Staging in an intercalation compound, with V₂, V₃, V₄, V₅ and μ

Each gallery of an infinite layered host is empty or full, n = 0 or 1, and full galleries must be at least 2 apart. The energy is the sum over i of w = V₂nᵢ₋₂nᵢ + V₃nᵢ₋₃nᵢ + V₄nᵢ₋₄nᵢ + V₅nᵢ₋₅nᵢ − μnᵢ. Bound the least energy per gallery, E₀, over all sequences, for (V₂, V₃, V₄, V₅, μ) = (−2, 4, 5, 1, 2), (2, 2, 5, 3, 5) and (−2, 3, 6, 2, 7).

A sequence is a walk v → v′ on 13 states, the last five symbols, and w(x) is the cost of appending x, with × if that is forbidden. For any function u, u(v′) − u(v) telescopes, so E₀ ≥ min [w + u(v′) − u(v)] over all steps. Any cycle's mean cost is an upper bound, and the best u reaches the minimum mean cycle.

For (−2, 4, 5, 1, 2), no step is cheaper than appending 1 to 00010, so E₀ ≥ −2 − 2 = −4. Let fₖ(v) = min [w + fₖ₋₁(v′)], with f₀ = 0, be the least cost of k steps from v.

v | w(0) | w(1) | f₁ | f₂ | f₃ | f₄ | f₅ | f₆ | f₇
00000 | 0 | −2 | −2 | −2 | −6 | −6 | −6 | −6 | −6
00001 | 0 | × | 0 | −4 | −4 | −4 | −4 | −4 | −5
00010 | 0 | −4 | −4 | −4 | −4 | −4 | −4 | −5 | −6
00100 | 0 | 2 | 0 | 0 | −1 | −2 | −5 | −6 | −6
00101 | 0 | × | 0 | 0 | 0 | 0 | −1 | −2 | −5
01000 | 0 | 3 | 0 | −1 | −2 | −5 | −6 | −6 | −6
01001 | 0 | × | 0 | −3 | −3 | −3 | −3 | −3 | −5
01010 | 0 | 1 | 0 | 0 | 0 | −1 | −2 | −5 | −6
10000 | 0 | −1 | −1 | −2 | −5 | −6 | −6 | −6 | −6
10001 | 0 | × | 0 | −4 | −4 | −4 | −4 | −4 | −5
10010 | 0 | −3 | −3 | −3 | −3 | −3 | −3 | −5 | −6
10100 | 0 | 3 | 0 | 0 | −1 | −2 | −5 | −6 | −6
10101 | 0 | × | 0 | 0 | 0 | 0 | −1 | −2 | −5

Cutting the walk into free pieces of k steps gives E₀ ≥ min fₖ/k = −4, −2, −2, −3/2, −6/5, −1, −6/7. Karp's algorithm finds the cycle (00000101), which gives E₀ ≤ −3/4, leaving gaps of 217%, 83%, 83%, 50%, 30%, 17%, 7.1%. Gaps are relative to the full range of the energy per gallery, from the minimum to the maximum mean cycle, 3/2. Take u = min [fₖ + (3/4)k] over k = 0 to 7. Then no excess Δ = w + u(v′) − u(v) + 3/4 is negative:

v | u | Δ(0) | Δ(1)
00000 | −15/4 | 3/4 | 0
00001 | −5/2 | 0 | ×
00010 | −13/4 | 5/2 | 0
00100 | −3/2 | 0 | 11/4
00101 | 0 | 0 | ×
01000 | −9/4 | 0 | 7/2
01001 | −3/2 | 0 | ×
01010 | −3/4 | 0 | 5/2
10000 | −3 | 0 | 1/4
10001 | −5/2 | 0 | ×
10010 | −9/4 | 3/2 | 0
10100 | −3/2 | 0 | 15/4
10101 | 0 | 0 | ×

Δ vanishes along 00101 → 01010 → 10100 → 01000 → 10000 → 00000 → 00001 → 00010 → 00101, which repeats (00000101), with spacings 6 and 2, so E₀ = (V₂ − 2μ)/8 = −3/4. No other cycle ties. A cheapest fault, …(00000101) 0000101 (00000101)…, pays 1/4 on 10000 → 00001. Now vary μ alone. As E₀ is concave, certificates at the crossings and limits (not shown) prove the whole table.

a ground state | E₀ | range
(0) | 0 | μ ≤ −1
(00000101) | (−1 − μ)/4 | −1 ≤ μ ≤ 3
(0000101) | (−1 − 2μ)/7 | 3 ≤ μ ≤ 23/3
(01) | (3 − μ)/2 | μ ≥ 23/3

For (2, 2, 5, 3, 5), no step is cheaper than appending 1 to 00000, so E₀ ≥ −5.

v | w(0) | w(1) | f₁ | f₂ | f₃ | f₄ | f₅ | f₆ | f₇
00000 | 0 | −5 | −5 | −5 | −8 | −8 | −8 | −8 | −11
00001 | 0 | × | 0 | −3 | −3 | −3 | −3 | −6 | −6
00010 | 0 | −3 | −3 | −3 | −3 | −3 | −6 | −6 | −8
00100 | 0 | −3 | −3 | −3 | −3 | −6 | −6 | −8 | −9
00101 | 0 | × | 0 | 0 | 0 | 0 | −2 | −5 | −5
01000 | 0 | 0 | 0 | −2 | −5 | −5 | −8 | −8 | −8
01001 | 0 | × | 0 | 0 | −3 | −3 | −3 | −6 | −6
01010 | 0 | 2 | 0 | 0 | 0 | −2 | −5 | −5 | −8
10000 | 0 | −2 | −2 | −5 | −5 | −8 | −8 | −8 | −8
10001 | 0 | × | 0 | −3 | −3 | −3 | −3 | −6 | −6
10010 | 0 | 0 | 0 | −3 | −3 | −3 | −6 | −6 | −8
10100 | 0 | 0 | 0 | 0 | −2 | −5 | −5 | −8 | −8
10101 | 0 | × | 0 | 0 | 0 | 0 | −2 | −5 | −5

So E₀ ≥ min fₖ/k = −5, −5/2, −8/3, −2, −8/5, −4/3, −11/7. Karp's algorithm finds the cycle (001), which gives E₀ ≤ −1, leaving gaps of 200%, 75%, 83%, 50%, 30%, 17%, 29%. Gaps are relative to the full range, 2. Take u = min [fₖ + k] over k = 0 to 7. Then no excess Δ = w + u(v′) − u(v) + 1 is negative:

v | u | Δ(0) | Δ(1)
00000 | −5 | 1 | 0
00001 | −1 | 0 | ×
00010 | −2 | 1 | 0
00100 | −2 | 0 | 0
00101 | 0 | 0 | ×
01000 | −3 | 0 | 3
01001 | 0 | 0 | ×
01010 | −1 | 0 | 4
10000 | −4 | 0 | 2
10001 | −1 | 0 | ×
10010 | −1 | 0 | 2
10100 | −2 | 0 | 3
10101 | 0 | 0 | ×

Δ vanishes along 01001 → 10010 → 00100 → 01001, which repeats (001), which is stage 3, so E₀ = (V₃ − μ)/3 = −1. The only other such cycle, (00000101), shares no state with it, so there is no residual entropy. Now vary μ alone.

a ground state | E₀ | range
(0) | 0 | μ ≤ 0
(000001) | −μ/6 | 0 ≤ μ ≤ 3
(00000101) | (1 − μ)/4 | 3 ≤ μ ≤ 5
(001) | (2 − μ)/3 | 5 ≤ μ ≤ 17
(01) | (7 − μ)/2 | μ ≥ 17

For (−2, 3, 6, 2, 7), no step is cheaper than appending 1 to 00010, so E₀ ≥ −2 − 7 = −9.

v | w(0) | w(1) | f₁ | f₂ | f₃ | f₄ | f₅ | f₆
00000 | 0 | −7 | −7 | −7 | −16 | −16 | −19 | −19
00001 | 0 | × | 0 | −9 | −9 | −12 | −12 | −15
00010 | 0 | −9 | −9 | −9 | −12 | −12 | −15 | −18
00100 | 0 | −4 | −4 | −4 | −11 | −11 | −14 | −16
00101 | 0 | × | 0 | −3 | −3 | −6 | −9 | −10
01000 | 0 | −1 | −1 | −5 | −10 | −14 | −16 | −17
01001 | 0 | × | 0 | −7 | −7 | −10 | −11 | −13
01010 | 0 | −3 | −3 | −3 | −6 | −9 | −10 | −14
10000 | 0 | −5 | −5 | −7 | −14 | −16 | −17 | −19
10001 | 0 | × | 0 | −9 | −9 | −12 | −12 | −15
10010 | 0 | −7 | −7 | −7 | −10 | −11 | −13 | −16
10100 | 0 | −2 | −2 | −2 | −9 | −10 | −14 | −16
10101 | 0 | × | 0 | −3 | −3 | −6 | −9 | −10

So E₀ ≥ min fₖ/k = −9, −9/2, −16/3, −4, −19/5, −19/6. Karp's algorithm finds the cycle (0000101), which gives E₀ ≤ −2, leaving gaps of 350%, 125%, 167%, 100%, 90%, 58%. Gaps are relative to the full range, 2. Take u = min [fₖ + 2k] over k = 0 to 6. Then no excess Δ = w + u(v′) − u(v) + 2 is negative:

v | u | Δ(0) | Δ(1)
00000 | −10 | 2 | 0
00001 | −5 | 0 | ×
00010 | −7 | 4 | 0
00100 | −5 | 1 | 0
00101 | 0 | 0 | ×
01000 | −6 | 0 | 2
01001 | −3 | 0 | ×
01010 | −2 | 0 | 1
10000 | −8 | 0 | 0
10001 | −5 | 0 | ×
10010 | −5 | 2 | 0
10100 | −4 | 0 | 1
10101 | 0 | 0 | ×

Δ vanishes along 00101 → 01010 → 10100 → 01000 → 10000 → 00001 → 00010 → 00101, which repeats (0000101), with spacings 5 and 2, so E₀ = (V₂ + V₅ − 2μ)/7 = −2. Other cycles, such as (00000101), have no excess either. In all, 9 steps on 8 states lie on such cycles. The largest eigenvalue of their adjacency matrix is the root 1.0970 of x⁸ − x − 1, whose logarithm, 0.093, is the residual entropy per gallery. Now vary μ alone.

a ground state | E₀ | range
(0) | 0 | μ ≤ −1
(00000101) | (−1 − μ)/4 | −1 ≤ μ ≤ 7
(0000101) | −2μ/7 | 7 ≤ μ ≤ 35/4
(00101) | (5 − 2μ)/5 | 35/4 ≤ μ ≤ 10
(01) | (4 − μ)/2 | μ ≥ 10